Stretching zero-point energy of bromodichloroamine

Consider the 3 bonds of bromodichloroamine (SMILES ClN(Cl)Br), leaving out all other motion: 1 is N–Br (1.954 Å, a = 1.88 Å⁻¹); 2 and 3 are N–Cl (1.767 Å, a = 1.96 Å⁻¹). With Δrᵢ a bond's extension and aᵢ its Morse parameter, let xᵢ = aᵢΔrᵢ ∈ ℝ, pᵢ = −i∂/∂xᵢ and yᵢ = 1 − exp(−xᵢ). Wilson's kinetic matrix and B3LYP/def2-TZVPP force constants, rounded and without couplings under 0.4%, give symmetric matrices g and f. In cm⁻¹, H = p·gp + y·fy, with

p·gp = 5.01p₁² + 6.48(p₂² + p₃²) − 2.8(p₁p₂ + p₁p₃) − 2.9p₂p₃,
y·fy = 12700y₁² + 14900(y₂² + y₃²) + 5000(y₁y₂ + y₁y₃) + 6000y₂y₃.

Bound its lowest eigenvalue E. All claims are about this model, not about experiment.

Bounds, including any figure marked "at least", are rounded outwards (lower ones down, upper ones up); within lower bounds, ε and d·η/2 are rounded up, and the bonds' energies down. The percentages below come from the printed numbers.

Uncoupled, each bond would be a Morse oscillator with energy √(gᵢᵢfᵢᵢ) − gᵢᵢ/4, in all 250.991 + 2·309.108 = 869.207. Since |2gᵢⱼpᵢpⱼ| ≤ ε(gᵢᵢpᵢ² + gⱼⱼpⱼ²) for ε = |gᵢⱼ|/√(gᵢᵢgⱼⱼ), and likewise for f, paying for the cross terms leaves the shares (0.508, 0.53, 0.53) of the gᵢᵢ and (0.636, 0.616, 0.616) of the fᵢᵢ. So E ≥ 142.74 + 2·176.68 = 496.1, and with one quantum in bond 1 the next level is at least 777.76.

Completing a square with any vector field F(x) gives p·gp ≥ div F − F·g⁻¹F. Take F = N(y − η) for a matrix N with diagonal d, so that div F = Σdᵢ(1 − yᵢ), and put η = f⁻¹d/2. What remains is a quadratic form, and

E ≥ tr N − d·η/2 whenever f − Nᵀg⁻¹N ⪰ 0.

For N = diag(207.9, 267.3, 267.3) that matrix has the pivots 2480, 1450, 5.32, and E ≥ 742.5 − 2.37. The choice N = √(gf) makes the matrix vanish. Its trace is half the sum of the harmonic frequencies 457.7, 590.9, 614.4, which before their rounding is at least 831.49. It has d = (236.96, 297.26, 297.26) and η = (0.00641, 0.00741, 0.00741), whose unrounded values give d·η/2 ≤ 2.97. A rounded version that passes the test exactly is N = [236.96, −23.91, −23.91; −9.93, 297.26, −9.93; −9.93, −9.93, 297.26], which gives 828.51.

From above, take the product of exp(−bᵢ(1 − mᵢ)xᵢ + bᵢyᵢ), with b = (50.35, 47.95, 47.95) and means ⟨y⟩ = m = (0.00689, 0.00772, 0.00772). Its energy is 433.58 (kinetic) + 433.59 (variances) + 3.27 (m·fm). Ritz's method multiplies it by polynomials in y. Each distance below is to the best opposite bound, 828.52 or 828.72, relative to the anharmonic correction 2.97.

method | bound | distance | time
N diagonal | ≥ 740.13 | 2980% | 20 ms
N full (9 entries) | ≥ 828.52 | 6.7% | 4 ms
degree 0 (1 function) | ≤ 870.5 | 1410% | 20 ms
degree 2 (10 functions) | ≤ 832.0 | 117% | 20 ms
degree 4 (35 functions) | ≤ 829.02 | 17% | 20 ms
degree 6 (84 functions) | ≤ 828.75 | 7.7% | 20 ms
degree 8 (165 functions) | ≤ 828.72 | 6.7% | 30 ms

Temple's inequality cannot start, since 777.76 is 51.0 below the trial energy. So 828.52 ≤ E ≤ 828.72 for bromodichloroamine, and the uncoupled value is too high by at least 40.

Forcing some entries of N to zero, and maximizing its trace again, shows what the 2 kinds of pair with the largest |NᵢⱼNⱼᵢ| are worth; the loss is the fall in the lower bound. Couplings are relative to the geometric mean of the diagonal, and the correlation of the y's is the Ritz state's.

pairs | bonds | in g | in f | correlation | loss
(1,2) (1,3) | N–Br, N–Cl | −0.246 | 0.182 | −0.199 | 46
(2,3) | N–Cl, N–Cl | −0.224 | 0.201 | −0.199 | 15

Gaps and ratios use the printed bounds unless stated. Intermediate decimals and uncertified values are each rounded from full precision. The final lower bound is that of the full N, kept to eight decimals. The rounded N that is printed proves less.